Frustrating spins 1/2 and 1 on a 10-site fragment of the face-centred cubic lattice

Sites 1, 2, 3, 5, 6, 7, 10 have spin s = 1/2; sites 4, 8, 9 have spin s = 1. H = Σ J Sᵢ·Sⱼ over 15 bonds:
J = 4 on 1–2, 2–5, 2–6, 2–7, 3–5, 6–10
J = 3 on 3–8, 4–10, 5–9, 6–9, 7–9
J = x on 4–6, 5–7, 5–8, 6–7
As x rises from 0, bound the first point x* at which the ground state's total spin changes.

Bounds are rounded outwards (lower ones down, upper ones up), and the intercepts and slopes of the states' lines are rounded up. Percentages come from the printed bounds.

Write H = A + xB. For x ≤ 0, Lieb–Mattis applies to the sublattices {1,4…8} and {2,3,9,10}, of spins 4×1/2 + 2×1 = 4 and 3×1/2 + 1 = 5/2, so S = 3/2. Let E be the lowest energy with S = 3/2, and F that of the other 6 sectors. Certified diagonalization (<0.1 s) gives, at x = 0:
S | multiplets | energy ≥ | slope ⟨B⟩ ≤
1/2 | 145 | −20.057 | 0.921
3/2 | 207 | −20.394 | 1.197
5/2 | 174 | −17.478 | 1.161
7/2 | 99 | −13.089 | 0.911
9/2 | 38 | −6.973 | 0.721
The 2 sectors left out have energy ≥ 1.448.

Split B into solvable pieces, with S(…) summing spins:
  S₅·S(7,8) ≥ −(1/2)×(3/2 + 1) = −1.25; likewise S₆·S(4,7)
So B ≥ −2×1.25 = −2.5. By Weyl, F ≥ −20.057 − 2.5x while E's state at x = 0 gives E ≤ −20.393 + 1.197x, so x* ≥ 0.336/3.697 ≥ 0.0908.

E and F are concave, so they lie above their chords and below their states' lines ⟨A⟩ + x⟨B⟩. The spin holds while one of E's lines is under F's chords, and has changed once one of F's lines is under E's chords. A coarse scan first finds the spin changed at x = 1.5, so start there.
x = 1.5: E ≥ −18.803 with line −20.094 + 0.862x, and F ≥ −18.975 (S = 1/2) with line −19.085 + 0.075x.
  −20.393 + 1.197x minus F's chord is −0.336 at 0 and 0.3775 at 1.5, so x* ≥ 1.5×0.336/0.7135 ≥ 0.70.
  −19.085 + 0.075x minus E's chord is 1.309 at 0 and −0.1695 at 1.5, so x* ≤ 1.5×1.309/1.4785 ≤ 1.33.
x = 1: E ≥ −19.276 with line −20.293 + 1.019x, and F ≥ −19.209 (S = 1/2) with line −19.976 + 0.769x.
  [0, 1] is safe: at worst, at 1, −19.274 < −19.209.
  −20.293 + 1.019x minus F's chord is −0.065 at 1 and 0.2105 at 1.5, so x* ≥ 1 + 0.5×0.065/0.2755 ≥ 1.11.
  −19.085 + 0.075x minus E's chord is 0.266 at 1 and −0.1695 at 1.5, so x* ≤ 1 + 0.5×0.266/0.4355 ≤ 1.31.
x = 1.2: E ≥ −19.077 with line −20.232 + 0.964x, and F ≥ −19.058 (S = 1/2) with line −19.936 + 0.733x.
  [1, 1.2] is safe: at worst, at 1.2, −19.075 < −19.058.
  −20.232 + 0.964x minus F's chord is −0.0172 at 1.2 and 0.189 at 1.5, so x* ≥ 1.2 + 0.3×0.0172/0.2062 ≥ 1.225.
  −19.085 + 0.075x minus E's chord is 0.082 at 1.2 and −0.1695 at 1.5, so x* ≤ 1.2 + 0.3×0.082/0.2515 ≤ 1.298.
x = 1.35: E ≥ −18.936 with line −20.171 + 0.916x, and F ≥ −18.991 (S = 1/2) with line −19.185 + 0.145x.
  −20.232 + 0.964x minus F's chord is −0.0172 at 1.2 and 0.0604 at 1.35, so x* ≥ 1.2 + 0.15×0.0172/0.0776 ≥ 1.233.
  −19.185 + 0.145x minus E's chord is 0.066 at 1.2 and −0.05325 at 1.35, so x* ≤ 1.2 + 0.15×0.066/0.11925 ≤ 1.284.
x = 1.25: E ≥ −19.029 with line −20.2139 + 0.948x, and F ≥ −19.0215 (S = 1/2) with line −19.9254 + 0.7233x.
  [1.2, 1.25] is safe: at worst, at 1.25, −19.028 < −19.022.
  −20.2139 + 0.948x minus F's chord is −0.0074 at 1.25 and 0.0569 at 1.35, so x* ≥ 1.25 + 0.1×0.0074/0.0643 ≥ 1.261.
  −19.185 + 0.145x minus E's chord is 0.02525 at 1.25 and −0.05325 at 1.35, so x* ≤ 1.25 + 0.1×0.02525/0.0785 ≤ 1.283.
x = 1.29: E ≥ −18.9913 with line −20.1977 + 0.9353x, and F ≥ −19.0001 (S = 1/2) with line −19.2221 + 0.1722x.
  −20.2139 + 0.948x minus F's chord is −0.0074 at 1.25 and 0.00912 at 1.29, so x* ≥ 1.25 + 0.04×0.0074/0.01652 ≥ 1.267.
  −19.2221 + 0.1722x minus E's chord is 0.02215 at 1.25 and −0.008662 at 1.29, so x* ≤ 1.25 + 0.04×0.02215/0.030812 ≤ 1.279.
x = 1.275: E ≥ −19.0054 with line −20.2039 + 0.9401x, and F ≥ −19.0035 (S = 1/2) with line −19.9195 + 0.7186x.
  [1.25, 1.275] is safe: at worst, at 1.275, −19.005 < −19.004.
  −20.2039 + 0.9401x minus F's chord is −0.0017725 at 1.275 and 0.008929 at 1.29, so x* ≥ 1.275 + 0.015×0.0017725/0.0107015 ≥ 1.2774.
  −19.2221 + 0.1722x minus E's chord is 0.002855 at 1.275 and −0.008662 at 1.29, so x* ≤ 1.275 + 0.015×0.002855/0.011517 ≤ 1.2788.

So 1.2774 ≤ x* ≤ 1.2788. The width is 0.11% of the lower end, and Weyl's bound reached 7.1% of that end. To first order in x, S = 1/2 would cross at (−20.057 + 20.394)/(1.197 − 0.921) ≈ 1.22. Classical spins start to cant near 1.20. Further diagonalization finds a ground state with S = 1/2 at x = 1.29, 1.5, 3, 4.5, 6, 9 and 15; S = 3/2 at x = 30.